Barta's bound for the Heisenberg model on an 11-site fragment of the body-centred cubic lattice

For 11 spins 1/2, H = Σ Sᵢ·Sⱼ over 16 bonds: 1–3, 1–4, 2–3, 2–4, 3–5, 3–6, 4–5, 4–6, 6–8, 6–9, 7–8, 7–9, 8–10, 8–11, 9–10, 9–11. Bound the lowest energy E with total Sᶻ = 3/2, and the step from E to the lowest energy with Sᶻ = 5/2.

Bounds are rounded outwards (lower ones down, upper ones up) unless marked “about”. Errors and the step's range come from the printed bounds.

Rotating the sublattice {3,4,8,9} by π about z (Marshall) makes every exchange element −1/2, so E ≥ min Hψ/ψ for any ψ > 0 on the 330 configurations with 4 spins down. By Lieb–Mattis the ground state has spin (7 − 4)/2 = 3/2, so E is its energy. If a counts antiparallel bonds, ψ = 1 has Hψ/ψ = 4 − a. As a is at most 16 and averages 16×2×4×7/(11×10) = 448/55, −12 ≤ E ≤ −4.145.

Take ψ = tᵃ with t = 1.29. Exchanging an antiparallel bond's spins adds −½t^(the change in a) to the diagonal energy. The worst configuration at each a:
a | configurations | down spins of the worst | Hψ/ψ
16 | 1 | {3,4,8,9} | −4 − ½(12t⁻⁴ + 4t⁻⁶) ≥ −6.601
12 | 18 | {3,4,7,8} | −2 − ½(t⁴ + 2 + t⁻² + 8t⁻⁴) ≥ −6.130
10 | 58 | {3,4,6,8} | −1 − ½(t⁶ + 3 + 6t⁻²) ≥ −6.607
8 | 189 | {1,3,6,8} | −½(t⁴ + 4t² + 3) ≥ −6.213
6 | 54 | {1,2,3,7} | 1 − ½(t⁴ + 5t²) ≥ −4.545
4 | 10 | {1,2,3,5} | 2 − ½(t⁶ + 3) ≥ −1.805
So E ≥ −6.607. Raising t worsens the row a = 10, and lowering it a = 16. Numerically, those values of a hold 9.9% and 38% of the true state's weight.

For comparison, H is the sum of the stars of 4 bonds around {3,4,8,9}, with the minima −(4 + 2)/4, so E ≥ −4×1.5 = −6.

The eigenvector certifies −5.87867 ≤ E ≤ −5.87866. Barta's and Rayleigh's bounds, each optimized, with parameters counted after symmetry and errors relative to that upper end:
  tᵃ (1 parameter): −6.604 (12%) and −5.500 (6.4%)
  a factor per bond and site (4 parameters): −5.987 (1.8%) and −5.656 (3.8%)
  + pairs at distance 2 (7 parameters): −5.933 (0.92%) and −5.8774 (0.021%)
  + all pairs (7 parameters): −5.933 (0.92%) and −5.8774 (0.021%)
Rayleigh's best t is about 1.474, and at its unrounded value Barta's bound is about −9.0.

With 3 spins down, such functions give [−4.232, −4.1935]. So by them alone the step lies between −4.232 + 5.8774 = 1.6454 and −4.1935 + 5.933 = 1.7395. That sector's eigenvector certifies [−4.19584, −4.19583], and the two eigenvectors narrow the difference to [1.68282, 1.68284].